Bounds from concavity in the t–J model on a chain with four-rings and six sites per cell at n = 2/3

Spin-½ electrons move on an infinite one-dimensional lattice with sites A, B, C, D, E and F in each cell, and the operators c are projected so that no site is doubly occupied. Each cell's bonds, with the far end's cell offset in brackets, are of three types:
  α: A–B, A–C, D–F, E–F
  β: B–D, B–E, C–D, C–E
  γ: F–A(1)
Each site has three bonds.

  H = Σ_bonds [−t T_ij + J(S_i·S_j − (1/4) n_i n_j)],

with T_ij = Σ_σ (c†_iσ c_jσ + h.c.), n_i = n_i↑ + n_i↓ and S_i the spin at i. Here t = 1 and J = 1.5. There are n = 2/3 electrons per site, or 4 per cell, and e is the ground-state energy per site. What do energy bounds at other values of J prove about w = ⟨∂H/∂J⟩ per site, in any ground state at J = 1.5?

Bounds on e and w are rounded outwards (lower ones down, upper ones up). Gaps come from the printed numbers.

Here w = (2/3)⟨S_i·S_j on α bonds⟩ − (1/6)⟨n_i n_j on α bonds⟩ + (2/3)⟨S_i·S_j on β bonds⟩ − (1/6)⟨n_i n_j on β bonds⟩ + (1/6)⟨S_i·S_j on γ bonds⟩ − (1/24)⟨n_i n_j on γ bonds⟩, averaged over equivalent terms. The ground state at J = 1.5 is a trial state at any other J, so e(J) ≤ e(1.5) + (J − 1.5)w. A lower bound at a larger J therefore limits w from below, and one at a smaller J from above.

Lower bounds come from Anderson's argument. In a symmetry-averaged state equivalent terms have equal means, so one cell of H − μ Σ n_i has the same mean as any cluster operator h with the same total coefficient for each type of term. That mean is at least the lowest level of h over all particle numbers. The equivalent sites are A ~ F and B ~ C ~ D ~ E. The coefficients are optimized on the sites B0 D0 E0 F0 A1, and then on D0 E0 F0 A1 B1 C1 D1 E1 F1 A2, there with T_ij and S_i·S_j allowed on further pairs, in 5 s a point. Sites are named by position, so B1 is site B of cell 1. Upper bounds are from matrix-product states of bond dimension up to 56. The gap between the two is given relative to the energy that the upper bound gains over uncorrelated sites, filled at random.

At J = 1.5, with sites numbered from 1 as listed, the coefficients on five sites, at μ = −0.68, round to
  h = −4(T_24 + T_34)/2 − 4(T_12 + T_13)/2 − T_45 + 6(S_2·S_4 + S_3·S_4)/2 + 6(S_1·S_2 + S_1·S_3)/2 + 1.5 S_4·S_5 − 1.5(n_2 n_4 + n_3 n_4)/2 − 1.5(n_1 n_2 + n_1 n_3)/2 − 0.375 n_4 n_5 + 1.04 n_4 + 0.32 n_5 + 1.13 n_1 + 1.59(n_2 + n_3)/2.
With 0, 1, 2, … electrons the lowest levels are about 0.00, −3.14, −5.634, −5.634, −5.643, −5.43. The proved minimum gives e ≥ [−5.6431 − 0.68 × 4]/6 ≥ −1.394. A separate certificate, not shown, has less rounded coefficients, and its own minimum over all particle numbers gives −1.393.

At J = 3, the coefficients on five sites, at μ = −3.02, round to
  h = −4(T_24 + T_34)/2 − 4(T_12 + T_13)/2 − T_45 + 12(S_2·S_4 + S_3·S_4)/2 + 12(S_1·S_2 + S_1·S_3)/2 + 3 S_4·S_5 − 3(n_2 n_4 + n_3 n_4)/2 − 3(n_1 n_2 + n_1 n_3)/2 − 0.75 n_4 n_5 + 5.87 n_4 + 0.17 n_5 + 4.38 n_1 + 7.7(n_2 + n_3)/2.
The levels are about 0.00, −0.21, −0.921, −0.920, −0.48, −0.909. The proved minimum gives e ≥ [−0.9214 − 3.02 × 4]/6 ≥ −2.167.

The table's other lower bounds, including all those on 10 sites, come from separate certificates that are not shown. Unless stated otherwise, what follows uses the better lower bound in each row.
J | lower bound, 5 sites | lower bound, 10 sites | upper bound | uncorrelated sites | gap
0 | −0.810 | −0.677 | – | – | –
0.375 | −0.906 | −0.765 | – | – | –
0.75 | −1.055 | −0.901 | −0.876 | −0.125 | 3.3%
1.125 | −1.220 | −1.052 | – | – | –
1.5 | −1.393 | −1.216 | −1.182 | −0.250 | 3.6%
2.25 | −1.763 | −1.576 | – | – | –
3 | −2.167 | −1.973 | −1.936 | −0.500 | 2.6%
4.5 | −3.172 | −2.899 | – | – | –
6 | −4.229 | −3.865 | – | – | –

The chords from J = 1.5 are:
  to 0: w ≤ (−1.182 + 0.677)/1.5 ≤ −0.336
  to 0.375: w ≤ (−1.182 + 0.765)/1.125 ≤ −0.370
  to 0.75: w ≤ (−1.182 + 0.901)/0.75 ≤ −0.374
  to 1.125: w ≤ (−1.182 + 1.052)/0.375 ≤ −0.346
  to 2.25: w ≥ (−1.576 + 1.182)/0.75 ≥ −0.526
  to 3: w ≥ (−1.973 + 1.182)/1.5 ≥ −0.528
  to 4.5: w ≥ (−2.899 + 1.182)/3 ≥ −0.573
  to 6: w ≥ (−3.865 + 1.182)/4.5 ≥ −0.597
So −0.526 ≤ w ≤ −0.374, from J = 2.25 and 0.75. The trial state has −0.426 (uncertified). With five sites the range is −0.657 to −0.248. The short chord to 1.125 is not the best, and over so small a step the gap 0.034 amounts to 0.091 in w.

At J = 0.75 the best chords go to 1.5 and 0.375: w ≥ (−1.216 + 0.876)/0.75 ≥ −0.454 and w ≤ (−0.876 + 0.765)/0.375 ≤ −0.296, against −0.395 in the trial state.
At J = 3 the best chords go to 4.5 and 1.5: w ≥ (−2.899 + 1.936)/1.5 ≥ −0.642 and w ≤ (−1.936 + 1.216)/1.5 ≤ −0.480, against −0.510 in the trial state.
Thus w falls by at least 0.026 from J = 0.75 to 3. Concavity also fills in the table: e(1.875) is at least the average of −1.216 and −1.576, so at least −1.396, and at most −1.182 + 0.375 × (−0.374) ≤ −1.322.